Cutting a C₂₂H₁₄ anion with three hexagons and two heptagons into fragments: lower bounds in the Hubbard model

The neutral parent is C₂₂H₁₄, with the SMILES C1=CC=C2C(=C1)C=CC1=CC=CC3=CC=CC4=CC=C2C1=C34. Its 22 carbons, numbered in that order, have one π orbital each, and the 26 bonds are 1–2–3–4–5–6, 7–8–…–22, 1–6, 4–20, 5–7, 9–21, 13–22 and 17–22. The Hamiltonian is H = −t Σ hᵢⱼ + U Σ nᵢ↑nᵢ↓, where hᵢⱼ = Σσ (c†ᵢσ cⱼσ + h.c.) hops along a bond. Here t = 1 and U = 6, so energies are in units of t.

We bound E₀, the lowest energy of this finite lattice model with 23 π electrons, using interacting pieces of at most six atoms.

Bounds are rounded outwards (lower ones down, upper ones up, after a tiny safety margin that can shift even round values). Gaps and percentages come from the printed numbers.

From above, the best determinant found gives −3.291 and a matrix-product state of bond dimension 300 gives E₀ ≤ −6.034, with a hopping energy of −20.1. For a lower bound, put xᵢ = nᵢ − 1 and qᵢ = xᵢ²/2. Since Σxᵢ = 1, the on-site terms equal 6Σqᵢ + 3, and any multiple μ(Σxᵢ − 1) can be subtracted. If H is cut into pieces, E₀ is at least the sum of their lowest eigenvalues, each taken over all electron numbers N and spins S (Anderson's bound).

Start with the stars (an atom and its neighbours). Each term is shared equally among those of the 22 pieces that contain it. Here μ = 1.8, which leaves a constant of 4.8. Like pieces share a row.

piece | how many | N, S | energy ≥
−0.5(h₁₂ + h₂₃) + 2(q₁ + q₂ + q₃) − 0.6(x₁ + x₂ + x₃) | 4 | 3, 1/2 | −0.61804
−0.5(h₁₆ + h₅₆) + 2(q₁ + q₆) + 1.5q₅ − 0.6(x₁ + x₆) − 0.45x₅ | 10 | 3, 1/2 | −0.65160
−0.5(h₃₄ + h₄₅ + h₄,₂₀) + 2q₃ + 1.5(q₄ + q₅ + q₂₀) − 0.6x₃ − 0.45(x₄ + x₅ + x₂₀) | 2 | 5, 1/2 | −0.94061
−0.5(h₄₅ + h₅₆ + h₅₇) + 1.5(q₄ + q₅) + 2(q₆ + q₇) − 0.45(x₄ + x₅) − 0.6(x₆ + x₇) | 4 | 4, 1 | −0.91055
−0.5(h₉,₂₁ + h₂₀,₂₁ + h₂₁,₂₂) + 1.5(q₉ + q₂₀ + q₂₁ + q₂₂) − 0.45(x₉ + x₂₀ + x₂₁ + x₂₂) | 2 | 4, 1 | −0.96901

So E₀ ≥ 4.8 − 4×0.61804 − 10×0.65160 − 2×0.94061 − 4×0.91055 − 2×0.96901 = −11.64960. The pieces' ground states disagree: ⟨h₃₄⟩ is 0.73 in {3, 4, 5, 20} but 1.18 in {2, 3, 4} (the trial state has 0.82), and ⟨q₂₀⟩ is 0.067 in {9, 20, 21, 22} but 0.206 in {4, 19, 20, 21} (the trial state has 0.110). Moving a little of a term to the piece where it contributes the higher energy raises the sum.

The next table tunes the shares, then adds a free-electron piece that spans the whole graph (its minimum is −Σ|one-electron levels|), and then lets overlapping pieces trade terms Sᵢ·Sⱼ, xᵢxⱼ and longer hops that cancel in the sum. Each entry has its own tuned μ.

pieces | how many | atoms in each | equal | tuned | free piece | trades | gap/hopping energy | seconds
bonds | 26 | 2 | −22.91 | −22.79 | −17.91 | −17.91 | 59% | 6.2
stars | 22 | 3–4 | −11.65 | −9.89 | −9.89 | −9.78 | 19% | 11
connected triples | 38 | 3 | −13.66 | −12.25 | −12.19 | −11.97 | 30% | 18
connected sets of four | 65 | 4 | −13.27 | −9.30 | −9.30 | −9.05 | 15% | 180
bonds with all their neighbours | 26 | 4–6 | −11.15 | −8.76 | −8.76 | −8.46 | 12% | 150

For the bonds with all their neighbours, the three steps remove 47%, 0% and 6% of the equal shares' gap.

Here is a whole certificate on the bonds, with the shares from the column “tuned” rounded. Here μ = 3, which leaves a constant of 6. A piece's slack is its mean in the trial state less its bound.

piece | copies | N, S | energy ≥ | slack
−h₁₂ + 3(q₁ + q₂) − 1.5(x₁ + x₂) | 1 | 2, 0 or 3, 1/2 | −1.001 | 0.531
−h₁₆ + 3q₁ + 2.8q₆ − 1.5(x₁ + x₆) | 1 | 3, 1/2 | −1.052 | 0.618
−h₂₃ + 3q₂ + 2.8q₃ − 1.5(x₂ + x₃) | 1 | 3, 1/2 | −1.052 | 0.606
−h₃₄ + 3.2q₃ + 1.9q₄ − 1.5x₃ − 1.3x₄ | 1 | 3, 1/2 | −1.151 | 0.648
−h₄₅ + 1.8q₄ + 2.4q₅ − 0.7(x₄ + x₅) | 1 | 2, 0 | −1.209 | 0.824
−h₄,₂₀ + 2.3q₄ + 2.1q₂₀ − (x₄ + x₂₀) | 1 | 2, 0 | −1.183 | 0.890
−h₅₆ + 1.8q₅ + 3.2q₆ − 1.2x₅ − 1.5x₆ | 1 | 3, 1/2 | −1.120 | 0.618
−h₅₇ + 1.8q₅ + 3.2q₇ − 1.1x₅ − 1.5x₇ | 1 | 2, 0 | −1.119 | 0.856
−h₇₈ + 2.8(q₇ + q₈) − 1.5(x₇ + x₈) | 1 | 3, 1/2 | −1.101 | 0.446
−h₈₉ + 3.2q₈ + 1.8q₉ − 1.5x₈ − 1.1x₉ | 1 | 2, 0 | −1.119 | 0.701
−h₉,₁₀ + 1.7q₉ + 3.2q₁₀ − 1.2x₉ − 1.6x₁₀ | 1 | 3, 1/2 | −1.191 | 0.719
−h₉,₂₁ + 2.5q₉ + 1.8q₂₁ − 0.7x₉ − 0.8x₂₁ | 1 | 2, 0 | −1.197 | 0.708
−h₁₀,₁₁ + 2.8q₁₀ + 3q₁₁ − 1.4x₁₀ − 1.5x₁₁ | 1 | 2, 0 | −1.021 | 0.447
−h₁₁,₁₂ + 3q₁₁ + 2.8q₁₂ − 1.5x₁₁ − 1.4x₁₂ | 1 | 2, 0 | −1.021 | 0.538
−h₁₂,₁₃ + 3.2q₁₂ + 1.7q₁₃ − 1.6x₁₂ − 1.2x₁₃ | 1 | 3, 1/2 | −1.191 | 0.790
−h₁₃,₁₄ + 1.7q₁₃ + 3.2q₁₄ − 1.1x₁₃ − 1.6x₁₄ | 1 | 2, 0 | −1.138 | 0.613
−h₁₃,₂₂ + 2.6q₁₃ + 1.8q₂₂ − 0.7x₁₃ − 0.8x₂₂ | 1 | 2, 0 | −1.184 | 0.815
−h₁₄,₁₅ + 2.8q₁₄ + 3q₁₅ − 1.4x₁₄ − 1.5x₁₅ | 1 | 2, 0 | −1.021 | 0.557
−h₁₅,₁₆ + 3q₁₅ + 2.8q₁₆ − 1.5x₁₅ − 1.4x₁₆ | 1 | 2, 0 | −1.021 | 0.479
−h₁₆,₁₇ + 3.2q₁₆ + 1.7q₁₇ − 1.6x₁₆ − 1.1x₁₇ | 1 | 2, 0 | −1.138 | 0.701
−h₁₇,₁₈ + 1.7q₁₇ + 3.2q₁₈ − 1.2x₁₇ − 1.6x₁₈ | 1 | 3, 1/2 | −1.191 | 0.735
−h₁₇,₂₂ + 2.6q₁₇ + 1.8q₂₂ − 0.7x₁₇ − 0.8x₂₂ | 1 | 2, 0 | −1.184 | 0.752
−h₁₈,₁₉ + 2.8(q₁₈ + q₁₉) − 1.4x₁₈ − 1.5x₁₉ | 1 | 3, 1/2 | −1.052 | 0.455
−h₁₉,₂₀ + 3.2q₁₉ + 1.7q₂₀ − 1.5x₁₉ − 1.1x₂₀ | 1 | 2, 0 | −1.132 | 0.588
−h₂₀,₂₁ + 2.2q₂₀ + 2.1q₂₁ − 0.9x₂₀ − x₂₁ | 1 | 2, 0 | −1.197 | 0.740
−h₂₁,₂₂ + 2.1q₂₁ + 2.4q₂₂ − 1.2x₂₁ − 1.4x₂₂ | 1 | 3, 1/2 | −1.176 | 0.753

So E₀ ≥ 6 − 1.001 − 1.052 − 1.052 − 1.151 − 1.209 − 1.183 − 1.120 − 1.119 − 1.101 − 1.119 − 1.191 − 1.197 − 1.021 − 1.021 − 1.191 − 1.138 − 1.184 − 1.021 − 1.021 − 1.138 − 1.191 − 1.184 − 1.052 − 1.132 − 1.197 − 1.176 = −23.162. The slacks add up to 17.128, which is this certificate's gap, and 5% of that lies in the piece on {4, 20}. The best entry in the table of all the cuts gives −8.46 ≤ E₀ ≤ −6.034.